Onsager's lower bound for Lr²¹⁺

The lawrencium ion Lr²¹⁺ has 82 electrons and a fixed nucleus, with H = Σᵢ(−½∇ᵢ² − 103/rᵢ) + W (continuum, nonrelativistic, atomic units), where W sums 1/rᵢⱼ over 3321 pairs. Bound its lowest energy E by replacing W with a one-electron potential.

Bounds are rounded outwards (lower ones down, upper ones up). Gaps and percentages come from the printed numbers.

The Hartree–Fock determinant [Xe] 4f¹⁴ 5d¹⁰ 5f⁴ ⁵I gives E ≤ −33410. Its repulsion, 11001, is a spherical Hartree energy of 11503 less X = 502 for exchange and self-interaction. Dropping W leaves hydrogenic shells with 2, 8, 18, 32 and 22 electrons, so E ≥ −103²(2/2 + 8/8 + 18/18 + 32/32 + 22/50) ≥ −47104.

Smear each electron into a unit cloud ∝ exp(−|x − xᵢ|²/s²). By Newton's theorem two clouds repel by at most 1/rᵢⱼ, and the 82 clouds minus any screening charge σ have positive Coulomb energy, a square that we drop. If σ is a sum of Gaussians with charges q and radii a,

W ≥ Σᵢu(rᵢ) − D,  u(r) = Σq erf(r/√(a² + s²))/r − 1/(√(2π)s),  D = ΣΣqq′/√(π(a² + a′²)).

The electrons are now independent, so E is at least the sum of the 82 lowest levels of −½∇² − 103/r + u, less D. One Gaussian, with q = 66.9, a = 0.18 and s = 0.047, makes u = 66.9 erf(r/√0.034609)/r − 1/(0.047√(2π)) and D = 66.9²/(0.18√(2π)) ≤ 9919.51. Sturm counts bound the levels from below, per electron: 1s² −4908.32, 2s² −943.65, 2p⁶ −939.53, 3s² −257.71, 3p⁶ −250.54, 3d¹⁰ −235.14, 4s² −93.89, 4p⁶ −88.53, 4d¹⁰ −76.96, 4f¹⁴ −57.10, 5s² −53.65, 5p⁶ −51.30, 5d¹⁰ −46.56, 5f⁴ −39.22, so E ≥ −25036.72 − 9919.51 ≥ −34957.

Mean radii run from 0.015 to 0.73, so let each electron take, at each r, the allowed s that makes u largest. Each row refits the parameters (the first four rows start from the later ones), and its gap is measured from −33410.

Gaussians in σ | total charge | allowed widths | E ≥ | gap | gap/X | seconds
1 | 66.9 | 0.047 | −34957 | 1547 | 3.08 | 0.8
5 | 82.07 | 0.038 | −34395 | 985 | 1.96 | 0.6
4 | 82.2 | 0.023, 0.075 | −34067 | 657 | 1.31 | 0.8
5 | 81.9 | 0.017, 0.041, 0.1 | −33984 | 574 | 1.14 | 0.6
1 | 65.8 | all | −34686 | 1276 | 2.54 | 0.4
2 | 76.6 | all | −33987 | 577 | 1.15 | 0.4
3 | 80.5 | all | −33909 | 499 | 0.994 | 1
4 | 82 | all | −33896 | 486 | 0.968 | 2
5 | 81.8 | all | −33895 | 485 | 0.966 | 2

Of the first row's gap, more Gaussians alone remove 36%, free widths alone 18%, and both 69%.

With the single width 0.038, (q, a) = (0.67, 0.038), (4.2, 0.046), (13.7, 0.084), (32.9, 0.21), (30.6, 0.53) gives D ≤ 10934.49 and, per electron, the lower bounds 1s² −4819.52, 2s² −887.44, 2p⁶ −874.89, 3s² −247.52, 3p⁶ −237.23, 3d¹⁰ −214.00, 4s² −84.15, 4p⁶ −78.74, 4d¹⁰ −67.48, 4f¹⁴ −50.95, 5s² −38.34, 5p⁶ −35.98, 5d¹⁰ −31.45, 5f⁴ −25.60, so E ≥ −23459.98 − 10934.49 ≥ −34395.

The last row's (q, a) = (1.4, 0.013), (5, 0.036), (14, 0.088), (32.4, 0.22), (29, 0.53) gives D ≤ 11355.17 (the unrounded sum of self-energies near 60.1, 277, 889, 1904, 633 and cross terms near 206, 249, 232, 86.4, 831, 820, 308, 2160, 853, 1848). At a few radii, with one term for each Gaussian and the smeared electron's self-energy last, adding the terms as rounded:

r | best s | u(r) | screened charge 103 − ru
0.01 | 0.010 | 86 + 147 + 178 + 166 + 62 − 40 = 599 | 97.0
0.03 | 0.016 | 45 + 120 + 170 + 165 + 62 − 25 = 537 | 86.9
0.1 | 0.034 | 14.0 + 49.8 + 121.3 + 153.8 + 60.9 − 11.7 = 388.1 | 64.2
0.3 | 0.082 | 4.7 + 16.7 + 46.6 + 100.4 + 55.2 − 4.9 = 218.7 | 37.4
1 | 0.33 | 1.40 + 5.00 + 14.00 + 32.39 + 28.32 − 1.21 = 79.90 | 23.1

Its lowest levels, beside those of the bare nucleus:

subshell | electrons | −103²/2n² | level ≥ | running sum
1s | 2 | −5305 | −4721.10 | −9442.20
2s | 2 | −1326 | −859.26 | −11160.72
2p | 6 | −1326 | −837.24 | −16184.16
3s | 2 | −589 | −240.68 | −16665.52
3p | 6 | −589 | −229.18 | −18040.60
3d | 10 | −589 | −207.08 | −20111.40
4s | 2 | −332 | −78.61 | −20268.62
4p | 6 | −332 | −72.97 | −20706.44
4d | 10 | −332 | −62.22 | −21328.64
4f | 14 | −332 | −47.14 | −21988.60
5s | 2 | −212 | −31.23 | −22051.06
5p | 6 | −212 | −28.75 | −22223.56
5d | 10 | −212 | −24.21 | −22465.66
5f | 4 | −212 | −18.33 | −22538.98

So E ≥ −22538.98 − 11355.17 ≥ −33895, and the gap of 485 is 1.5% of the upper bound's size and 4.4% of the repulsion. Deleting each Gaussian in turn, without refitting, costs 59, 347, 1227, 2426 and 697.

Evaluating each step in the determinant splits the gap (uncertified):

source | first row | last row
smearing | 629 | 211
square: clouds about their spherical mean | 379 | 269
square: that mean minus σ | 459 | 1
the rest: orbital relaxation, mesh and rounding | 80 | 4

The hole energy, u minus the potential of σ, stands in for exchange. Per electron:

orbital | ⟨r⟩ | s there | exchange | hole energy | ratio
1s | 0.015 | 0.012 | −36.4 | −55.5 | 1.5
2s | 0.061 | 0.025 | −15.4 | −26.7 | 1.7
2p | 0.051 | 0.022 | −15.3 | −29.5 | 1.9
3s | 0.15 | 0.047 | −8.07 | −14.6 | 1.8
3p | 0.14 | 0.044 | −7.94 | −15.4 | 1.9
3d | 0.12 | 0.039 | −7.82 | −16.3 | 2.1
4s | 0.31 | 0.085 | −4.43 | −8.08 | 1.8
4p | 0.31 | 0.085 | −4.28 | −8.23 | 1.9
4d | 0.30 | 0.082 | −4.02 | −8.33 | 2.1
4f | 0.28 | 0.077 | −3.63 | −8.36 | 2.3
5s | 0.61 | 0.18 | −2.13 | −4.08 | 1.9
5p | 0.63 | 0.18 | −1.98 | −4.01 | 2.0
5d | 0.66 | 0.19 | −1.66 | −3.80 | 2.3
5f | 0.73 | 0.22 | −1.44 | −3.36 | 2.3

Summed over the determinant's electrons, hole energies overshoot exchange by 38, 108, 143, 140 and 45 in shells n = 1, 2, 3, 4 and 5. The gap is 28 times the 5f orbital's binding energy, 17.3, far too coarse for ionization energies.